Eight impenetrable particles of unequal masses

Point particles of masses 3, 3, 2, 2, 6, 3, 6 and 6 keep that order in a hard box of length 1. H = −Σ(1/mᵢ)∂ᵢ², and ψ vanishes at every contact, so this is a billiard in an 8-simplex. Bound its ground energy E, in units of π².

Bounds are rounded outwards (lower ones down, upper ones up). Percentages come from the printed bounds.

Equal masses m are free fermions with E = 204/m, and adding mass lowers E, so 34 ≤ E ≤ 102.

Let s₀, …, s₈ be the gaps. Their product φ is positive, and its local energy Hφ/φ, whose minimum is a lower bound (Barta), is 2/(3s₀s₁) + 2/(3s₁s₂) + 1/(s₂s₃) + 1/(s₃s₄) + 1/(3s₄s₅) + 2/(3s₅s₆) + 1/(3s₆s₇) + 1/(3s₇s₈). Apply AM–GM with the weights (8, 5, 7, 8, 4, 7, 4, 6)/49. The resulting monomial is least at s = (8, 13, 12, 15, 12, 11, 11, 10, 6)/98, so π²E ≥ 8×49³/(6⁶·8⁸·10¹⁰·11²²·12²⁴·13¹³·14⁷·15²⁰·16⁸·21⁷·24¹⁶·36⁶)^(1/49), or E ≥ 37.18.

Dropping the kinetic energy of every (k + 1)-th particle turns it into a wall that may stand anywhere. A block between walls costs e/length², and by Hölder the blocks together cost at least (Σ∛e)³. Unequal blocks are triangles and tetrahedra, certified by finite elements. Their e and all cube roots are rounded down.

k | frozen particles | blocks' masses and e | cost
1 | 1, 3, 5, 7 | (3) 1/3; (2) 1/2; (3) 1/3; (6) 1/6 | (0.693 + 0.793 + 0.693 + 0.550)³ ≥ 20.32
1 | 2, 4, 6, 8 | (3) 1/3; (2) 1/2; (6) 1/6; (6) 1/6 | (0.693 + 0.793 + 0.550 + 0.550)³ ≥ 17.29
2 | 1, 4, 7 | (3, 2) 2.062; (6, 3) 1.214; (6) 1/6 | (1.272 + 1.066 + 0.550)³ ≥ 24.08
2 | 2, 5, 8 | (3) 1/3; (2, 2) 5/2; (3, 6) 1.214 | (0.693 + 1.357 + 1.066)³ ≥ 30.25
2 | 3, 6 | (3, 3) 5/3; (2, 6) 1.555; (6, 6) 5/6 | (1.185 + 1.158 + 0.941)³ ≥ 35.41
3 | 1, 5 | (3, 2, 2) 6.125; (3, 6, 6) 3.054 | (1.829 + 1.450)³ ≥ 35.25
3 | 2, 6 | (3) 1/3; (2, 2, 6) 5.063; (6, 6) 5/6 | (0.693 + 1.717 + 0.941)³ ≥ 37.62
3 | 3, 7 | (3, 3) 5/3; (2, 6, 3) 4.622; (6) 1/6 | (1.185 + 1.665 + 0.550)³ ≥ 39.30
3 | 4, 8 | (3, 3, 2) 5.427; (6, 3, 6) 2.964 | (1.757 + 1.436)³ ≥ 32.55

Each particle moves in k of its k + 1 rows, so E ≥ 20.32 + 17.29 ≥ 37.61, E ≥ (24.08 + 30.25 + 35.41)/2 ≥ 44.87 and E ≥ (35.25 + 37.62 + 39.30 + 32.55)/3 ≥ 48.24. From above, try Πsᵃ, with a power a for each gap.

gap | adjacent Σ1/m | a | Σ(1/m)/(2a − 1) | mean s
s₀ | 1/3 | 5/4 | 2/9 | 3.5/35 = 0.100
s₁ | 1/3 + 1/3 = 2/3 | 3/2 | 1/3 | 4/35 = 0.114
s₂ | 1/3 + 1/2 = 5/6 | 7/4 | 1/3 | 4.5/35 = 0.129
s₃ | 1/2 + 1/2 = 1 | 7/4 | 2/5 | 4.5/35 = 0.129
s₄ | 1/2 + 1/6 = 2/3 | 3/2 | 1/3 | 4/35 = 0.114
s₅ | 1/6 + 1/3 = 1/2 | 3/2 | 1/4 | 4/35 = 0.114
s₆ | 1/3 + 1/6 = 1/2 | 3/2 | 1/4 | 4/35 = 0.114
s₇ | 1/6 + 1/6 = 1/3 | 5/4 | 2/9 | 3.5/35 = 0.100
s₈ | 1/6 | 1 | 1/6 | 3/35 = 0.086

With Σ(2a + 1) = 35 and the fourth column's sum, Dirichlet's integral gives π²E ≤ 34×33×(113/45)/4. A polynomial factor improves on it:

degree | terms | E ≤ | excess over 48.24 | time
0 | 1 | 71.37 | 48% | 4 ms
1 | 9 | 70.46 | 46% | 4 ms
2 | 45 | 65.59 | 36% | 7 ms
3 | 165 | 63.93 | 33% | 30 ms

So 48.24 ≤ E ≤ 63.93, where the lower bound is that of k = 3. The last trial state has the mean gaps (0.096, 0.120, 0.133, 0.139, 0.121, 0.110, 0.109, 0.095, 0.077).